# Bounds from the two-particle reduced Hamiltonian: two empty orbitals and two lone pairs of the molecule [O]=[Ge]=[O]

The molecule GeO₂ (SMILES [O]=[Ge]=[O], with its heavy atoms numbered from the left). It lies along z. We keep 4 electrons in 4 localized RHF/def2-SVP orbitals, and freeze the other 44. Filled in the mean field: 1 = px(O1), 2 = py(O1). Empty: 3 = py(Ge), 4 = px(Ge).

H = Σ h_pq E_pq + ½ Σ (pq|rs) (E_pq E_rs − δ_qr E_ps), where E_pq = a†_p↑ a_q↑ + a†_p↓ a_q↓. It is defined by these rounded integrals, in units of 10 millihartree, with h_pq = h_qp and (pq|rs) = (qp|rs) = (rs|pq). Any others are zero.
h11 = −234, h22 = −234, h33 = −112, h44 = −112, h14 = 36, h23 = 36
(11|11) = 66, (11|22) = 60, (11|33) = 32, (11|44) = 34, (22|22) = 66, (22|33) = 34, (22|44) = 32, (33|33) = 35, (33|44) = 32, (44|44) = 35
(12|12) = 3, (13|13) = 1, (14|14) = 7, (23|23) = 7, (24|24) = 1, (34|34) = 2
(11|14) = −14, (11|23) = −12, (22|14) = −12, (22|23) = −14
(12|13) = −1, (12|24) = −1, (12|34) = 1, (13|24) = 1, (14|23) = 5

Proved bounds are rounded outwards, and the gaps between them come from the printed numbers. Means, estimates and other approximate numbers below are rounded one at a time, so a list of them can miss its exact total in the last digit, and one that shows as zero may just be small. The bounds and gains that are used to compare choices come from unrounded coefficients, so a proof with rounded ones can differ from them. Choices that are combined are tuned again together, so their gains do not simply add.

The aim is to bound the lowest energy E of 4 electrons from below, with a proof that diagonalizes only a two-particle matrix.

## A trial state

H is small enough to diagonalize numerically, so we use the ground state and its energy to choose a short trial state, allowing up to nine configurations and 36 determinants in all. For an upper bound, mix these configurations, where |↑20↓⟩ means a†_1↑ a†_2↑ a†_2↓ a†_4↓ acting on the vacuum, and so on:
φ1 = |2200⟩
φ2 = |2020⟩ + |0202⟩
φ3 = |↑↑↓↓⟩ − |↑↓↑↓⟩ − |↓↑↓↑⟩ + |↓↓↑↑⟩
φ4 = |2↑↓0⟩ − |2↓↑0⟩ + |↑20↓⟩ − |↓20↑⟩
φ5 = |↑02↓⟩ − |↓02↑⟩ + |0↑↓2⟩ − |0↓↑2⟩
The determinant |2200⟩ has the energy −2·234 − 2·234 + 66 + 66 + 4·60 − 2·3 = −570. By the Slater–Condon rules, the lower triangle of ⟨φi|H + 570|φj⟩ is
φ1: 0
φ2: 14, 210
φ3: 18, 36, 450
φ4: −4, 52, 84, 208
φ5: 0, 88, 196, 64, 840
Take ψ = 100 φ1 − 8 φ2 − 5 φ3 + 5 φ4 + 2 φ5. Then ⟨ψ|H + 570|ψ⟩ = −22086 and ⟨ψ|ψ⟩ = 10344, so E ≤ −570 − 22086/10344 ≤ −572.13.

## Putting every pair in the lowest pair state

Each of N particles belongs to N − 1 pairs, so H is the sum over all pairs of M/(N − 1), where M = h(1) + h(2) + (N − 1) v(1, 2) is Coleman's reduced Hamiltonian for two particles, and v is the repulsion. If M's lowest eigenvalue is m, then M − m is a sum of projectors on pair states, each of which contributes the square of an operator that removes a pair. There are N(N − 1)/2 pairs, so E ≥ N m/2.

Write s12 for the singlet pair state of orbitals 1 and 2, t12 for their triplets, and so on. The diagonal of M is 2 h_pp + (N − 1)(pp|pp) for s_pp, and h_pp + h_qq + (N − 1)((pp|qq) ± (pq|pq)) for s_pq and t_pq. All eigenvalues below include the off-diagonal elements too, and were bounded in exact arithmetic.

With N = 4 electrons, the diagonal is
s11 −270, s12 −279, s13 −247, s14 −223, s22 −270, s23 −223, s24 −247, s33 −119, s34 −122, s44 −119
t12 −297, t13 −253, t14 −265, t23 −265, t24 −253, t34 −134
Its lowest singlet and triplet eigenvalues are at least −283.67 and −297.89, so E ≥ −2·297.89 = −595.78.

The same can be done with the 4 holes. The completely filled state has the energy −328. Holes repel each other as electrons do, and their one-particle matrix is minus the Fock matrix of that state, h′_pq = −h_pq − Σ_r (2 (pq|rr) − (pr|rq)):
h′11 = −73, h′22 = −73, h′33 = −109, h′44 = −109, h′14 = 1, h′23 = 1

With N = 4 holes, the diagonal is
s11 52, s12 43, s13 −83, s14 −59, s22 52, s23 −59, s24 −83, s33 −113, s34 −116, s44 −113
t12 25, t13 −89, t14 −101, t23 −101, t24 −89, t34 −128
Its lowest singlet and triplet eigenvalues are at least −122.29 and −129.55, so E ≥ −328 − 2·129.55 = −587.1.

Holes do better, so go on with holes. The bound is still about 15.0 below the upper bound.

## Limits on how the pairs can be distributed

From now on let s12 and t12 also stand for the mean numbers of hole pairs in those states, and n1 for the mean number of holes in orbital 1. Counting pairs gives 3 n1 = 2 s11 + Σ_q (s1q + t1q), over q ≠ 1. The bound lets all 6 pairs sit in one state, which fermions can't do. None of these quantities can be negative:
- 3 − Σ s, summed over all singlet states, which is half the excess of the total spin squared over its least value.
- 1 − n_p + s_pp, 2 − n_p − n_q + 2 s_pq and 6 − 3 n_p − 3 n_q + 2 t_pq, from squaring the operators that add a pair of holes (the D condition).
- n_p − 2 s_pp, n_p + s_pq − t_pq and 3 n_p − 3 s_pq − t_pq, from squaring the operators that flip a spin in p, or move a particle from p to q without or with a spin matrix (the G condition).
Subtracting any positive multiples of them from H only lowers it, and changes only the diagonal of M and a constant. Subtracting x s_pq or x t_pq lowers that element by 3x, and subtracting x n_p lowers each element by x for each of its particles in p.

Optimizing all 45 quantities together shows that they could raise the bound to about −578.86 (computed, not proved), and we look for a short proof that comes close to that. We add a few quantities at a time, and stop when the rest would close little of the gap to the upper bound.

## Round 1

The bound so far would be reached by about these numbers of pairs, after sharing out any under 0.1 among the rest:
t34 = 6
They imply n ≈ (0.00, 0.00, 2.00, 2.00), against (0.03, 0.03, 1.97, 1.97) in ψ. By itself a quantity can help only if it is negative for these numbers, and it can be used most heavily if it is nearly zero in ψ. Each table has a selection of the quantities not yet subtracted. Of those that are clearly negative, it has up to seven that are most negative compared with their effect on M, and any with Σ s. Of those that are clearly positive, it has the one that is smallest in ψ. The last column is what each quantity would add alone, with the best multiples (computed, not proved).

| quantity | for these numbers | in ψ | gain |
| --- | --- | --- | --- |
| 3 − Σ s | 3.00 | 0.00 | 0.0 |
| 1 − n3 + s33 | −1.00 | 0.01 | 4.5 |
| 1 − n4 + s44 | −1.00 | 0.01 | 4.5 |
| 2 − n3 − n4 + 2 s34 | −2.00 | 0.01 | 3.4 |
| n3 + s34 − t34 | −4.00 | 0.02 | 6.8 |
| n4 + s34 − t34 | −4.00 | 0.02 | 6.8 |

Optimizing these together, and leaving out those that add little, leads us to subtract
1.6(1 − n4 + s44) + 1.7(n3 + s34 − t34)

This leaves the constant 1.6 to pay, and the diagonal of M becomes
s11 52, s12 43, s13 −84.7, s14 −57.4, s22 52, s23 −60.7, s24 −81.4, s33 −116.4, s34 −121.2, s44 −114.6
t12 25, t13 −90.7, t14 −99.4, t23 −102.7, t24 −87.4, t34 −123
Its lowest singlet and triplet eigenvalues are at least −124.74 and −124.72, so E ≥ −328 − 2·124.74 − 1.6 = −579.08.

## Where the slack is

As we saw, all the quantities together give about −578.86. They only change the diagonal of M. The full D, Q and G conditions, whose squares also mix different orbitals, would give about −572.22 with the same limit on the spin (both computed, not proved).

The lower bound is at most 6.95 below the upper bound. Evaluating each nonnegative part in ψ shows where that slack lies.

| part | slack |
| --- | --- |
| 1.6(1 − n4 + s44) | 0.01 |
| 1.7(n3 + s34 − t34) | 0.04 |
| the pairs above the lowest eigenvalue of M | 6.89 |
| rounding of the total and of the rows above | 0.01 |

## Result

So −579.08 ≤ E ≤ −572.13 is proved for this Hamiltonian. The window is 6.95 wide (about 70 millihartree). Diagonalizing in floating point gives E ≈ −572.20, which isn't part of the proof.

# The same method for the out-of-plane π electrons of propynal

Propynal (C₃H₂O, SMILES C#CC=O, with its heavy atoms numbered from the left). Bond lengths in Å: C1–C2, C3–O 1.20. We keep 4 electrons in 4 localized RHF/6-31G* orbitals, and freeze the other 24. Filled in the mean field: 1 = π(C3–O), 2 = π(C1–C2). Empty: 3 = π*(C3–O), 4 = π*(C1–C2).

H = Σ h_pq E_pq + ½ Σ (pq|rs) (E_pq E_rs − δ_qr E_ps), where E_pq = a†_p↑ a_q↑ + a†_p↓ a_q↓. It is defined by these rounded integrals, in units of 5 millihartree, with h_pq = h_qp and (pq|rs) = (qp|rs) = (rs|pq). Any others are zero.
h11 = −309, h22 = −268, h33 = −231, h44 = −189, h12 = −11, h13 = 6, h14 = −3, h23 = −5, h24 = 20, h34 = 17
(11|11) = 116, (11|22) = 43, (11|33) = 105, (11|44) = 42, (22|22) = 94, (22|33) = 51, (22|44) = 96, (33|33) = 111, (33|44) = 49, (44|44) = 104
(12|12) = 1, (13|13) = 31, (14|14) = 2, (23|23) = 4, (24|24) = 26, (34|34) = 2
(11|12) = 3, (11|13) = −19, (11|14) = 9, (11|23) = 9, (11|24) = −8, (11|34) = −2, (22|12) = −2, (22|13) = 7, (22|14) = −5, (22|23) = −9, (22|24) = −3, (22|34) = 4, (33|12) = 5, (33|14) = 6, (33|23) = 10, (33|24) = −11, (44|12) = −3, (44|13) = 7, (44|14) = −6, (44|23) = −9, (44|24) = 2, (44|34) = 4
(12|13) = 3, (12|14) = 1, (12|23) = 2, (12|24) = −3, (13|14) = −3, (13|23) = 1, (13|24) = −2, (13|34) = 4, (14|23) = 1, (14|24) = −2, (23|34) = −1, (24|34) = −4

The aim is to bound the lowest energy E of 4 electrons from below, with a proof that diagonalizes only a two-particle matrix.

## A trial state

H is small enough to diagonalize numerically, so we use the ground state and its energy to choose a short trial state, allowing up to nine configurations and 36 determinants in all. For an upper bound, mix these configurations, where |02↑↓⟩ means a†_2↑ a†_2↓ a†_3↑ a†_4↓ acting on the vacuum, and so on:
φ1 = |2200⟩
φ2 = |0220⟩
φ3 = |2002⟩
φ4 = |02↑↓⟩ − |02↓↑⟩
φ5 = |↑2↓0⟩ − |↓2↑0⟩
φ6 = |0022⟩
φ7 = |↑↓02⟩ − |↓↑02⟩
φ8 = |↑↑↓↓⟩ − |↑↓↑↓⟩ − |↓↑↓↑⟩ + |↓↓↑↑⟩
The determinant |2200⟩ has the energy −2·309 − 2·268 + 116 + 94 + 4·43 − 2·1 = −774. By the Slater–Condon rules, the lower triangle of ⟨φi|H + 774|φj⟩ is
φ1: 0
φ2: 31, 177
φ3: 26, 0, 162
φ4: −6, 50, 0, 454
φ5: −2, 36, 0, 0, 222
φ6: 0, 26, 31, 0, 0, 341
φ7: 4, 0, −24, 4, 8, 2, 430
φ8: 8, 4, 4, 30, −2, 8, −58, 556
Take ψ = 50 φ1 − 9 φ2 − 8 φ3 + 2 φ4 + 2 φ5 + φ6 − φ7 − φ8. Then ⟨ψ|H + 774|ψ⟩ = −27368 and ⟨ψ|ψ⟩ = 2668, so E ≤ −774 − 27368/2668 ≤ −784.25.

## Putting every pair in the lowest pair state

All eigenvalues below include the off-diagonal elements too, and were bounded in exact arithmetic.

With N = 4 electrons, the diagonal is
s11 −270, s12 −445, s13 −132, s14 −366, s22 −254, s23 −334, s24 −91, s33 −129, s34 −267, s44 −66
t12 −451, t13 −318, t14 −378, t23 −358, t24 −247, t34 −279
Its lowest singlet and triplet eigenvalues are at least −460.51 and −458.4, so E ≥ −2·460.51 = −921.02.

The same can be done with the 4 holes. The completely filled state has the energy −157. Holes repel each other as electrons do, and their one-particle matrix is minus the Fock matrix of that state, h′_pq = −h_pq − Σ_r (2 (pq|rr) − (pr|rq)):
h′11 = −153, h′22 = −175, h′33 = −253, h′44 = −259, h′12 = 5, h′13 = −13, h′14 = −1, h′23 = 3, h′24 = 19, h′34 = −28

With N = 4 holes, the diagonal is
s11 42, s12 −196, s13 2, s14 −280, s22 −68, s23 −263, s24 −68, s33 −173, s34 −359, s44 −206
t12 −202, t13 −184, t14 −292, t23 −287, t24 −224, t34 −371
Its lowest singlet and triplet eigenvalues are at least −378.17 and −374.17, so E ≥ −157 − 2·378.17 = −913.34.

Holes do better, so go on with holes. The bound is still about 129.1 below the upper bound.

## Limits on how the pairs can be distributed

From now on let s12 and t12 also stand for the mean numbers of hole pairs in those states, and n1 for the mean number of holes in orbital 1. Counting pairs gives 3 n1 = 2 s11 + Σ_q (s1q + t1q), over q ≠ 1. None of these quantities can be negative:
- 3 − Σ s, summed over all singlet states, which is half the excess of the total spin squared over its least value.
- 1 − n_p + s_pp, 2 − n_p − n_q + 2 s_pq and 6 − 3 n_p − 3 n_q + 2 t_pq, from squaring the operators that add a pair of holes (the D condition).
- n_p − 2 s_pp, n_p + s_pq − t_pq and 3 n_p − 3 s_pq − t_pq, from squaring the operators that flip a spin in p, or move a particle from p to q without or with a spin matrix (the G condition).
Subtracting x s_pq or x t_pq lowers that element by 3x, and subtracting x n_p lowers each element by x for each of its particles in p.

Optimizing all 45 quantities together shows that they could raise the bound to about −838.36 (computed, not proved), and we look for a short proof that comes close to that.

## Round 1

The bound so far would be reached by about these numbers of pairs, after sharing out any under 0.1 among the rest:
s33 = 0.19, s34 = 5.81
They imply n ≈ (0.00, 0.00, 2.06, 1.94), against (0.07, 0.05, 1.93, 1.95) in ψ. That puts more than two holes in orbital 3. The last column is what each quantity would add alone, with the best multiples (computed, not proved).

| quantity | for these numbers | in ψ | gain |
| --- | --- | --- | --- |
| 3 − Σ s | −3.00 | 0.00 | 4.0 |
| 1 − n3 + s33 | −0.87 | 0.03 | 32.2 |
| 1 − n4 + s44 | −0.94 | 0.03 | 37.8 |
| n4 − 2 s44 | 1.94 | 0.00 | 0.0 |
| 6 − 3 n1 − 3 n3 + 2 t13 | −0.19 | 0.00 | 0.3 |
| 6 − 3 n3 − 3 n4 + 2 t34 | −6.00 | 0.00 | 3.9 |
| 3 n3 − 3 s34 − t34 | −11.24 | 0.15 | 7.9 |
| 3 n4 − 3 s34 − t34 | −11.62 | 0.19 | 7.9 |

Optimizing these together, and leaving out those that add little, leads us to subtract
46.6(1 − n3 + s33) + 21.7(1 − n4 + s44) + 4.5(3 n4 − 3 s34 − t34)

This leaves the constant 68.3 to pay, and the diagonal of M becomes
s11 42, s12 −196, s13 48.6, s14 −271.8, s22 −68, s23 −216.4, s24 −59.8, s33 −219.6, s34 −263.7, s44 −254.7
t12 −202, t13 −137.4, t14 −283.8, t23 −240.4, t24 −215.8, t34 −302.7
Its lowest singlet and triplet eigenvalues are at least −308.1 and −308.1, so E ≥ −157 − 2·308.1 − 68.3 = −841.5.

## Where the slack is

As we saw, all the quantities together give about −838.36. They only change the diagonal of M. The full D, Q and G conditions, whose squares also mix different orbitals, would give about −784.84 with the same limit on the spin (both computed, not proved).

The lower bound is at most 57.25 below the upper bound.

| part | slack |
| --- | --- |
| 46.6(1 − n3 + s33) | 1.43 |
| 21.7(1 − n4 + s44) | 0.54 |
| 4.5(3 n4 − 3 s34 − t34) | 0.87 |
| the pairs above the lowest eigenvalue of M | 54.39 |
| rounding of the total and of the rows above | 0.02 |

## Result

So −841.50 ≤ E ≤ −784.25 is proved for this Hamiltonian. The window is 57.25 wide (about 286 millihartree). Diagonalizing in floating point gives E ≈ −784.66, which isn't part of the proof.

# The same method for 4 electrons in 4 orbitals of the molecule N#[C][AlH][NH2]

The molecule CH₃AlN₂ (SMILES N#[C][AlH][NH2], with its heavy atoms numbered from the left). Bond lengths in Å: N4–H6 1.01. We keep 4 electrons in 4 localized RHF/6-31G orbitals, and freeze the other 32. Filled in the mean field: 1 = σ(N4–H6), 2 = p(N4). Empty: 3 = p(Al), 4 = σ*(N4–H6).

H = Σ h_pq E_pq + ½ Σ (pq|rs) (E_pq E_rs − δ_qr E_ps), where E_pq = a†_p↑ a_q↑ + a†_p↓ a_q↓. It is defined by these rounded integrals, in units of 5 millihartree, with h_pq = h_qp and (pq|rs) = (qp|rs) = (rs|pq). Any others are zero.
h11 = −510, h22 = −398, h33 = −183, h44 = −303, h14 = −53, h23 = 63
(11|11) = 149, (11|22) = 103, (11|33) = 50, (11|44) = 135, (22|22) = 115, (22|33) = 57, (22|44) = 96, (33|33) = 62, (33|44) = 48, (44|44) = 135
(12|12) = 9, (13|13) = 1, (14|14) = 34, (23|23) = 10, (24|24) = 4, (34|34) = 1
(11|14) = 9, (11|23) = −22, (22|14) = 24, (22|23) = −22, (33|14) = 8, (33|23) = 1, (44|14) = 1, (44|23) = −20
(12|13) = −3, (12|24) = 5, (12|34) = −2, (13|24) = −2, (13|34) = 1, (14|23) = −8, (24|34) = −2

The aim is to bound the lowest energy E of 4 electrons from below, with a proof that diagonalizes only a two-particle matrix.

## A trial state

H is small enough to diagonalize numerically, so we use the ground state and its energy to choose a short trial state, allowing up to nine configurations and 36 determinants in all. For an upper bound, mix these configurations, where |2200⟩ means a†_1↑ a†_1↓ a†_2↑ a†_2↓ acting on the vacuum, and so on:
φ1 = |2200⟩
φ2 = |0202⟩
φ3 = |↑↑↓↓⟩ − 2|↑↓↑↓⟩ + |↑↓↓↑⟩ + |↓↑↑↓⟩ − 2|↓↑↓↑⟩ + |↓↓↑↑⟩
φ4 = |2020⟩
The determinant |2200⟩ has the energy −2·510 − 2·398 + 149 + 115 + 4·103 − 2·9 = −1158. By the Slater–Condon rules, the lower triangle of ⟨φi|H + 1158|φj⟩ is
φ1: 0
φ2: 34, 382
φ3: −48, −36, 3300
φ4: 10, 0, −36, 181
Take ψ = 100 φ1 − 9 φ2 + φ3 − 5 φ4. Then ⟨ψ|H + 1158|ψ⟩ = −41025 and ⟨ψ|ψ⟩ = 10118, so E ≤ −1158 − 41025/10118 ≤ −1162.05.

## Putting every pair in the lowest pair state

All eigenvalues below include the off-diagonal elements too, and were bounded in exact arithmetic.

With N = 4 electrons, the diagonal is
s11 −573, s12 −572, s13 −540, s14 −306, s22 −451, s23 −380, s24 −401, s33 −180, s34 −339, s44 −201
t12 −626, t13 −546, t14 −510, t23 −440, t24 −425, t34 −345
Its lowest singlet and triplet eigenvalues are at least −604.86 and −627.5, so E ≥ −2·627.5 = −1255.

The same can be done with the 4 holes. The completely filled state has the energy −489. Holes repel each other as electrons do, and their one-particle matrix is minus the Fock matrix of that state, h′_pq = −h_pq − Σ_r (2 (pq|rr) − (pr|rq)):
h′11 = −171, h′22 = −206, h′33 = −177, h′44 = −351, h′14 = −15, h′23 = 37

With N = 4 holes, the diagonal is
s11 105, s12 −41, s13 −195, s14 −15, s22 −67, s23 −182, s24 −257, s33 −168, s34 −381, s44 −297
t12 −95, t13 −201, t14 −219, t23 −242, t24 −281, t34 −387
Its lowest singlet and triplet eigenvalues are at least −388.17 and −390.16, so E ≥ −489 − 2·390.16 = −1269.32.

Electrons do better, so go on with electrons. The bound is still about 93.0 below the upper bound.

## Limits on how the pairs can be distributed

From now on let s12 and t12 also stand for the mean numbers of electron pairs in those states, and n1 for the mean number of electrons in orbital 1. Counting pairs gives 3 n1 = 2 s11 + Σ_q (s1q + t1q), over q ≠ 1. None of these quantities can be negative:
- 3 − Σ s, summed over all singlet states, which is half the excess of the total spin squared over its least value.
- 1 − n_p + s_pp, 2 − n_p − n_q + 2 s_pq and 6 − 3 n_p − 3 n_q + 2 t_pq, from squaring the operators that add a pair of electrons (the Q condition).
- n_p − 2 s_pp, n_p + s_pq − t_pq and 3 n_p − 3 s_pq − t_pq, from squaring the operators that flip a spin in p, or move a particle from p to q without or with a spin matrix (the G condition).
Subtracting x s_pq or x t_pq lowers that element by 3x, and subtracting x n_p lowers each element by x for each of its particles in p.

Optimizing all 45 quantities together shows that they could raise the bound to about −1189.79 (computed, not proved), and we look for a short proof that comes close to that.

## Round 1

The bound so far would be reached by about these numbers of pairs, after sharing out any under 0.1 among the rest:
t12 = 6
They imply n ≈ (2.00, 2.00, 0.00, 0.00), against (1.98, 1.99, 0.01, 0.02) in ψ. The last column is what each quantity would add alone, with the best multiples (computed, not proved).

| quantity | for these numbers | in ψ | gain |
| --- | --- | --- | --- |
| 3 − Σ s | 3.00 | 0.00 | 0.0 |
| 1 − n1 + s11 | −1.00 | 0.01 | 11.8 |
| 1 − n2 + s22 | −1.00 | 0.00 | 21.9 |
| 2 − n1 − n2 + 2 s12 | −2.00 | 0.00 | 15.1 |
| n1 + s12 − t12 | −4.00 | 0.01 | 23.4 |
| n2 + s12 − t12 | −4.00 | 0.02 | 29.9 |

Optimizing these together, and leaving out those that add little, leads us to subtract
16.5(3 − Σ s) + 39.1(1 − n2 + s22) + 16.2(n2 + s12 − t12)

This leaves the constant 88.6 to pay, and the diagonal of M becomes
s11 −523.5, s12 −548.2, s13 −490.5, s14 −256.5, s22 −473, s23 −307.6, s24 −328.6, s33 −130.5, s34 −289.5, s44 −151.5
t12 −554.5, t13 −546, t14 −510, t23 −417.1, t24 −402.1, t34 −345
Its lowest singlet and triplet eigenvalues are at least −558.59 and −558.58, so E ≥ −2·558.59 − 88.6 = −1205.78.

## Round 2

The bound so far would be reached by about these numbers of pairs, after sharing out any under 0.1 among the rest:
s11 = 1.75, s12 = 1.01, s22 = 0.16, t12 = 2.21, t13 = 0.87
They imply n ≈ (2.53, 1.18, 0.29, 0.00).

| quantity | for these numbers | in ψ | gain |
| --- | --- | --- | --- |
| n1 − 2 s11 | −0.97 | 0.00 | 7.0 |
| 3 n2 − 3 s12 − t12 | −1.70 | 0.05 | 13.7 |
| 2 − n1 − n3 + 2 s13 | −0.82 | 0.02 | 4.1 |
| 6 − 3 n1 − 3 n3 + 2 t13 | −0.72 | 0.05 | 4.9 |
| n3 + s13 − t13 | −0.58 | 0.00 | 4.5 |
| 2 − n1 − n4 + 2 s14 | −0.53 | 0.00 | 10.0 |
| 6 − 3 n1 − 3 n4 + 2 t14 | −1.59 | 0.00 | 14.2 |
| 6 − 3 n2 − 3 n3 + 2 t23 | 1.59 | 0.00 | 0.0 |

Optimizing these together with the ones subtracted earlier, and leaving out those that add little, leads us to subtract, in all,
16.1(n2 + s12 − t12) + 8.9(3 n2 − 3 s12 − t12) + 9.9(6 − 3 n1 − 3 n4 + 2 t14)

This leaves the constant 59.4 to pay, and the diagonal of M becomes
s11 −513.6, s12 −553.3, s13 −510.3, s14 −246.6, s22 −536.6, s23 −422.8, s24 −414.1, s33 −180, s34 −309.3, s44 −141.6
t12 −564.1, t13 −516.3, t14 −510, t23 −482.8, t24 −438.1, t34 −315.3
Its lowest singlet and triplet eigenvalues are at least −565.76 and −566, so E ≥ −2·566 − 59.4 = −1191.4.

## Where the slack is

As we saw, all the quantities together give about −1189.79. They only change the diagonal of M. The full D, Q and G conditions, whose squares also mix different orbitals, would give about −1162.40 with the same limit on the spin (both computed, not proved).

The lower bound is at most 29.35 below the upper bound.

| part | slack |
| --- | --- |
| 16.1(n2 + s12 − t12) | 0.29 |
| 8.9(3 n2 − 3 s12 − t12) | 0.43 |
| 9.9(6 − 3 n1 − 3 n4 + 2 t14) | 0.01 |
| the pairs above the lowest eigenvalue of M | 28.62 |

## Result

So −1191.40 ≤ E ≤ −1162.05 is proved for this Hamiltonian. The window is 29.35 wide (about 147 millihartree). Diagonalizing in floating point gives E ≈ −1162.28, which isn't part of the proof.